A particle in a floor plan of four rectangles

· A B
C D ·

The columns are 4, 2 and 2 wide, and the rows, from the top, 1 and 1 high. Bound the lowest eigenvalue λ of the continuum −∇² in the lettered region, with ψ = 0 on its walls. Which shared edges matter most to the lower bound?

Bounds are rounded outwards (lower ones down, upper ones up). Gaps, losses and percentages come from the printed bounds.

Enlarging the region lowers λ, so the enclosing 8×2 box gives λ ≥ π²(1/64 + 1/4) ≥ 2.621. Rounding it into a disc of the same area 10 also lowers it (Faber–Krahn), so λ ≥ 2.4048²π/10 ≥ 1.816. Along a wall-to-wall chord of length ℓ, the kinetic energy is at least π²/ℓ² per unit probability. Summed over the axis-parallel chords through a point, 1/ℓ² is 1/36 + 1/4 = 5/18 in D; 1/16 + 1/4 = 5/16 in A; 1/36 + 1 = 37/36 in C; 1/16 + 1 = 17/16 in B. So λ ≥ 5π²/18 ≥ 2.741.

The inscribed 2×2 rectangle AD gives λ ≤ π²/2 ≤ 4.935. A better trial state mixes the normalized ground states of three rectangles, each extended by zero: u₁ on AD (2×2, level 4.935), u₂ on CD (6×1, level 10.15) and u₃ on AB (4×1, level 10.49). Where they overlap, (∫uᵢuⱼ, ∫∇uᵢ·∇uⱼ) is (0.214, 0.590) for u₁u₂; (0.360, 1.12) for u₁u₃. These are rounded to the safe side, and ψ = 10u₁ + u₂ + u₃ has ∫ψ² ≥ 113.48 and ∫|∇ψ|² ≤ 548.34, so λ ≤ 4.833.

Hersch's method gives each shared edge its own number p, and adds p∫ψ² over that edge to the energy on one side and −p∫ψ² on the other, which changes nothing in total. Each rectangle then separates into intervals with these Robin coefficients at their ends (∞ at walls), and λ is at least the lowest rectangle's level. The table gives each interval's two coefficients and its ground state, with rounded constants and coordinates measured within the rectangle, and adds up the exact levels, each rounded down.

rectangle | x ends: ground state | y ends: ground state | level ≥
A | (∞, 2.3): sin(1.31x) | (0, ∞): cos(πy/2) | 1.72 + 2.46 = 4.18
B | (−2.3, ∞): sinh(2.30(2−x)) | (∞, ∞): sin(πy) | −5.29 + 9.86 = 4.57
C | (∞, −2.3): sinh(2.30x) | (∞, ∞): sin(πy) | −5.29 + 9.86 = 4.57
D | (2.3, ∞): sin(1.31(2−x)) | (∞, 0): sin(πy/2) | 1.72 + 2.46 = 4.18

Hence λ ≥ 4.18, set by A and D. Subdividing tightens this. Each row below uses the optimal p on its grid for the lower bound, and Rayleigh–Ritz with piecewise biquadratic functions for the upper one. Graded parts grow as 1:3:5:… from both ends.

parts per side | numbers p | functions | lower | upper | gap/upper | time
1 | 3 | 7 | 4.20 | 4.66 | 9.9% | 6 ms
2 equal | 22 | 45 | 4.32 | 4.56 | 5.3% | 10 ms
4 equal | 108 | 217 | 4.40 | 4.53 | 2.9% | 30 ms
8 equal | 472 | 945 | 4.456 | 4.511 | 1.2% | 50 ms
8 graded | 472 | 945 | 4.481 | 4.505 | 0.53% | 60 ms
16 graded | 1968 | 3937 | 4.4963 | 4.5031 | 0.15% | 0.2 s

The certificate's 4.18 closes 82% of the gap between the chords' 2.741 and the upper bound 4.5031.

The undivided rectangles give 4.204 with optimal p. Here one edge at a time is held at p = 0, a plain Neumann cut, and the others are re-optimized.

edge | size of its best p | λ ≥ | loss
A–B or C–D | 2.38 | 3.623 | 0.581
A–D | 2×10⁻⁵ | 4.204 | <0.001